Replacing the long-range repulsion in 2,3-naphthoquinodimethane by a short-range lower bound

The molecule is C₁₂H₁₀, with the SMILES C=C1C=C2C=CC=CC2=CC1=C. Its 12 carbons, numbered in that order, have one π orbital each, and the 13 bonds are 1–2–…–12, 2–11 and 4–9. The Hamiltonian is H = −Σ tᵢⱼhᵢⱼ + U Σ nᵢ↑nᵢ↓ + Σ Vᵢⱼ(nᵢ − 1)(nⱼ − 1), where hᵢⱼ = Σσ (c†ᵢσ cⱼσ + h.c.) hops along a bond. The hopping tᵢⱼ is 2.6 eV on 1–2, 3–4, 5–6, 7–8, 9–10 and 11–12, and 2.2 eV on the other bonds, with U = 11.26 eV. The geometry is idealized as flat, with bonds of 1.4 Å, regular rings and radial bonds from the rings. The last sum has each pair of atoms once. At r Å apart, Vᵢⱼ is Ohno's form U/√(1 + (Ur/14.4)²) rounded to 0.01 eV, which at the shortest distances gives 7.59 eV at 1.40 Å, 5.25 eV at 2.425 Å and 4.68 eV at 2.80 Å.

E₀ is the lowest energy of this finite Pariser–Parr–Pople model with 12 π electrons. How much of the repulsion can a short-range model keep, while staying below it as an operator?

Bounds are rounded outwards (lower ones down, upper ones up), and the uniform repulsion W is rounded down. Errors come from the printed numbers.

Up to one-body terms the repulsion is ½Σᵢⱼ Vᵢⱼnᵢnⱼ, with Vᵢᵢ = U. Its rows for inequivalent atoms are:
atom 1: 11.26, 7.59, 5.25, 3.67, 2.87, 2.31, 2.20, 2.51, 3.28, 3.67, 5.25, 4.68
atom 2: 7.59, 11.26, 7.59, 5.25, 3.67, 2.87, 2.77, 3.28, 4.68, 5.25, 7.59, 5.25
atom 3: 5.25, 7.59, 11.26, 7.59, 5.25, 3.67, 3.28, 3.67, 5.25, 4.68, 5.25, 3.67
atom 4: 3.67, 5.25, 7.59, 11.26, 7.59, 5.25, 4.68, 5.25, 7.59, 5.25, 4.68, 3.28
atom 5: 2.87, 3.67, 5.25, 7.59, 11.26, 7.59, 5.25, 4.68, 5.25, 3.67, 3.28, 2.51
atom 6: 2.31, 2.87, 3.67, 5.25, 7.59, 11.26, 7.59, 5.25, 4.68, 3.28, 2.77, 2.20

Put xᵢ = nᵢ − 1, so that Σxᵢ = 0; all eigenvalues below are on such neutral vectors. If V − W is positive semidefinite on them, dropping ½x·(V − W)x can only lower the energy. This is Onsager's argument, and it leaves the repulsion W and a one-body potential. The simpler model's ground state, tried in the full H, also gives an upper bound. A uniform on-site W can be as large as V's least eigenvalue, 1.609 eV, whose charge pattern is (0.09, −0.34, 0.29, −0.46, 0.23, −0.17, 0.17, −0.23, 0.46, −0.29, 0.34, −0.09). With W = 1.6 eV, the dropped term's mean in H's numerical ground state is spread over V's eigenvectors as follows.

eigenvalue v | ⟨x²⟩ along it | ½(v − 1.6)⟨x²⟩
1.609 | 0.7693 | 0.003
1.964 | 0.6687 | 0.122
2.669 | 0.5987 | 0.320
2.757 | 0.5890 | 0.341
3.192 | 0.4960 | 0.395
4.840 | 0.4798 | 0.777
4.966 | 0.2943 | 0.495
7.725 | 0.1767 | 0.541
9.812 | 0.1892 | 0.777
11.817 | 0.1242 | 0.634
20.280 | 0.0645 | 0.602

A small semidefinite program then chooses, for each of three ranges, a W that is positive semidefinite on neutral vectors and makes that mean nearly least, and V − W ⪰ 0 is checked exactly after rounding. The table has one entry of each symmetry class where some W isn't 0.

atom or pair | V | W on-site | W up to one bond | W up to two bonds
1 | 11.26 | 4.89 | 5.25 | 6.20
2 | 11.26 | 0.33 | 3.80 | 4.25
3 | 11.26 | 3.69 | 3.99 | 5.87
4 | 11.26 | 0.39 | 4.15 | 4.87
5 | 11.26 | 2.88 | 3.03 | 5.99
6 | 11.26 | 1.67 | 5.31 | 5.91
1–2 | 7.59 | 0 | 1.35 | 1.85
2–3 | 7.59 | 0 | 0.91 | 2.05
2–11 | 7.59 | 0 | 1.06 | 1.04
3–4 | 7.59 | 0 | 1.24 | 2.00
4–5 | 7.59 | 0 | 0.96 | 2.22
4–9 | 7.59 | 0 | 1.47 | 1.70
5–6 | 7.59 | 0 | 1.11 | 2.42
6–7 | 7.59 | 0 | 2.28 | 2.58
1–3 | 5.25 | 0 | 0 | 1.19
1–11 | 5.25 | 0 | 0 | −0.10
2–4 | 5.25 | 0 | 0 | 0.15
2–10 | 5.25 | 0 | 0 | 0.13
3–5 | 5.25 | 0 | 0 | 0.96
3–9 | 5.25 | 0 | 0 | 0.21
4–6 | 5.25 | 0 | 0 | 0.32
4–8 | 5.25 | 0 | 0 | 0.38
5–7 | 5.25 | 0 | 0 | 0.43

Each interacting model's energy is certified by Barta's inequality in Lieb's cone of spin-reflection-positive states, in about 13 s. The best determinant found, which breaks spin symmetry with |n↑ − n↓| up to 0.50, gives −25.587 eV, which is 1.770 eV above the last row's upper bound. Errors are measured from that bound, as shares of this correlation energy.

W | largest eigenvalue of V − W | dropped term's mean in H's state | Σ⟨nᵢ↑nᵢ↓⟩ in the simpler model | E₀ ≥ | E₀ ≤ | lower bound's error
none (Hartree) | 20.28 | 8.569 | 3.00 | −37.805 | −25.176 | 590%
uniform on-site | 18.68 | 5.007 | 2.68 | −33.259 | −26.222 | 333%
on-site | 18.15 | 3.753 | 2.49 | −31.729 | −26.571 | 247%
up to one bond | 13.57 | 1.829 | 2.40 | −29.371 | −27.132 | 114%
up to two bonds | 10.88 | 0.823 | 2.29 | −28.238 | −27.291 | 50%
all of V | 0.00 | 0.000 | 2.23 | −27.358 | −27.357 | –

Cutting V off in the fluctuations x, while keeping the one-body potential, isn't safe. Taking U alone or U and the bonds' Vᵢⱼ as W leaves least eigenvalues of −9.65 and −11.87 eV in V − W, and gives energies of about −15.871 and −40.576 eV, the first of which is above E₀.